An angle-dependent inverse-square term in three dimensions

(a) In polar coordinates in three dimensions, let K = −∇² + 16r² + V(θ)/r² with V = 2 − cos θ − 2 cos²θ (ħ²/2m = 1). Decide whether K is bounded below on states with L_z = 1, and if so enclose its lowest energy E₀ there.
(b) As in (a), with V = 5 − 10 cos θ − 2 cos²θ.
(c) As in (a), with V = 9 − 16 cos θ − 2 cos²θ.

Bounds are rounded outwards (lower ones down, upper ones up). Gaps and percentages come from the rounded numbers as printed.

(a) Let Λ be the lowest level with L_z = 1 of the angular operator H = L² + V. The radial problem has Λ/r², so by Hardy's inequality K is bounded below in this sector if Λ > −1/4, and not if Λ < −1/4. Writing ψ = f(θ) sin θ e^(iϕ) turns H into −Δ + V on f, where Δf = f″ + 3f′ cot θ, with weight sin³θ, and V gains the constant 2. With c = cos θ ∈ [−1, 1] and the constant 2 included, V = −2c² − c + 4.

For real W(θ), integrating ‖f′ + Wf‖² by parts gives H = A†A + U, with A = d/dθ + W and U = V + div W − W², where div W = W′ + 3W cot θ. As A†A ≥ 0, Λ ≥ inf U, and a number lies under U if the difference can be written with no negative term. With W = (bc + a) sin θ, U = b²c⁴ + 2abc³ + (a² − b² + 5b − 2)c² + (−2ab + 4a − 1)c − a² − b + 4, and inf U is largest near a = 0.287 and b = 0.409. For W = (5c/12 + 7/24) sin θ,
  div W = 25c²/12 + 7c/6 − 5/12 and W² = −25c⁴/144 − 35c³/144 + 17c²/192 + 35c/144 + 49/576
  U = 25c⁴/144 + 35c³/144 − c²/192 − 11c/144 + 2015/576
  U − 87/25 = (25/144)(c² + 7c/10 − 3/10)² + (1/72)(c − 1/8)² + 31/12800 ≥ 0
so Λ ≥ 87/25 = 3.48.

Take f = 1 + c/3 + c²/4, so that f′ = (−c/2 − 1/3) sin θ. Averaging over the normalized measure, ⟨cⁿ⁺²⟩/⟨cⁿ⟩ = (n + 1)/(n + 5) and odd moments vanish, so ⟨c²⟩ = 1/5, ⟨c⁴⟩ = 3/35 and ⟨c⁶⟩ = 1/21. Then
  norm = ⟨c⁴/16 + c³/6 + 11c²/18 + 2c/3 + 1⟩ = 3/560 + 11/90 + 1 = 5683/5040
  kinetic = ⟨−c⁴/4 − c³/3 + 5c²/36 + c/3 + 1/9⟩ = −3/140 + 1/36 + 1/9 = 37/315
  potential = ⟨−c⁶/8 − 19c⁵/48 − 41c⁴/36 − 23c³/18 − 2c²/9 + 5c/3 + 4⟩ = −1/168 − 41/420 − 2/45 + 4 = 9707/2520
and Λ ≤ (37/315 + 9707/2520)/(5683/5040) = 20006/5683 < 3.521.

So K is bounded below in this sector. Its Friedrichs extension has E₀ = 8(1 + √(Λ + 1/4)), which increases with Λ: E₀ ≥ 8(1 + √(373/100)) = 8 + 4√373/5 > 23.450 and E₀ ≤ 8(1 + √(85707/22732)) < 23.534.

So 23.450 ≤ E₀ ≤ 23.534, a gap of 0.36% of E₀ itself. Numerically (uncertified) E₀ ≈ 23.5319. On the same scale the lower bound misses it by 0.35%, and the upper by 0.0089%.

(b) With c = cos θ ∈ [−1, 1] and the constant 2 included, V = −2c² − 10c + 7.

With W = (bc + a) sin θ, U = b²c⁴ + 2abc³ + (a² − b² + 5b − 2)c² + (−2ab + 4a − 10)c − a² − b + 7, and inf U is largest near a = 2.10 and b = −0.190. For W = (21/10 − 3c/16) sin θ,
  div W = −15c²/16 + 42c/5 + 3/16 and W² = −9c⁴/256 + 63c³/80 − 27999c²/6400 − 63c/80 + 441/100
  U = 9c⁴/256 − 63c³/80 + 9199c²/6400 − 13c/16 + 1111/400
  U − 263/100 = (c − 2/5)²[(1 − c)(927/1280 − 9c/256) + 12151/761600] + (64009/761600)(c − 744/1265)² ≥ 0
so Λ ≥ 263/100 = 2.63.

Take f = 1 + 3c + 3c², so that f′ = (−6c − 3) sin θ. Averaging over the normalized measure, ⟨cⁿ⁺²⟩/⟨cⁿ⟩ = (n + 1)/(n + 5) and odd moments vanish, so ⟨c²⟩ = 1/5, ⟨c⁴⟩ = 3/35 and ⟨c⁶⟩ = 1/21. Then
  norm = ⟨9c⁴ + 18c³ + 15c² + 6c + 1⟩ = 27/35 + 3 + 1 = 167/35
  kinetic = ⟨−36c⁴ − 36c³ + 27c² + 36c + 9⟩ = −108/35 + 27/5 + 9 = 396/35
  potential = ⟨−18c⁶ − 126c⁵ − 147c⁴ − 36c³ + 43c² + 32c + 7⟩ = −6/7 − 63/5 + 43/5 + 7 = 15/7
and Λ ≤ (396/35 + 15/7)/(167/35) = 471/167 < 2.83.

So K is bounded below in this sector. Its Friedrichs extension has E₀ = 8(1 + √(Λ + 1/4)), which increases with Λ: E₀ ≥ 8(1 + √(72/25)) = 8 + 48√2/5 > 21.57 and E₀ ≤ 8(1 + √(2051/668)) = 8 + 4√342517/167 < 22.02.

So 21.57 ≤ E₀ ≤ 22.02, a gap of 2.1% of E₀ itself. Numerically (uncertified) E₀ ≈ 21.662. On the same scale the lower bound misses it by 0.42%, and the upper by 1.7%.

(c) With c = cos θ ∈ [−1, 1] and the constant 2 included, V = −2c² − 16c + 11.

With W = (bc + a) sin θ, U = b²c⁴ + 2abc³ + (a² − b² + 5b − 2)c² + (−2ab + 4a − 16)c − a² − b + 11, and inf U is largest near a = 2.83 and b = −0.374. For W = (71/25 − 19c/50) sin θ,
  div W = −19c²/10 + 284c/25 + 19/50 and W² = −361c⁴/2500 + 1349c³/625 − 19803c²/2500 − 1349c/625 + 5041/625
  U = 361c⁴/2500 − 1349c³/625 + 10053c²/2500 − 1551c/625 + 4143/1250
  U − 1409/500 = (c − 1/2)²[(1 − c)(2337/1250 − 361c/2500) + 7/2000] + (49/500)(c − 15/28)² ≥ 0
so Λ ≥ 1409/500 > 2.81.

Take f = 1 + 4c + 4c², so that f′ = (−8c − 4) sin θ. Averaging over the normalized measure, ⟨cⁿ⁺²⟩/⟨cⁿ⟩ = (n + 1)/(n + 5) and odd moments vanish, so ⟨c²⟩ = 1/5, ⟨c⁴⟩ = 3/35 and ⟨c⁶⟩ = 1/21. Then
  norm = ⟨16c⁴ + 32c³ + 24c² + 8c + 1⟩ = 48/35 + 24/5 + 1 = 251/35
  kinetic = ⟨−64c⁴ − 64c³ + 48c² + 64c + 16⟩ = −192/35 + 48/5 + 16 = 704/35
  potential = ⟨−32c⁶ − 320c⁵ − 384c⁴ − 48c³ + 134c² + 72c + 11⟩ = −32/21 − 1152/35 + 134/5 + 11 = 353/105
and Λ ≤ (704/35 + 353/105)/(251/35) = 2465/753 < 3.28.

So K is bounded below in this sector. Its Friedrichs extension has E₀ = 8(1 + √(Λ + 1/4)), which increases with Λ: E₀ ≥ 8(1 + √(767/250)) = 8 + 4√7670/25 > 22.01 and E₀ ≤ 8(1 + √(10613/3012)) < 23.02.

So 22.01 ≤ E₀ ≤ 23.02, a gap of 4.6% of E₀ itself. Numerically (uncertified) E₀ ≈ 22.120. On the same scale the lower bound misses it by 0.50%, and the upper by 4.1%.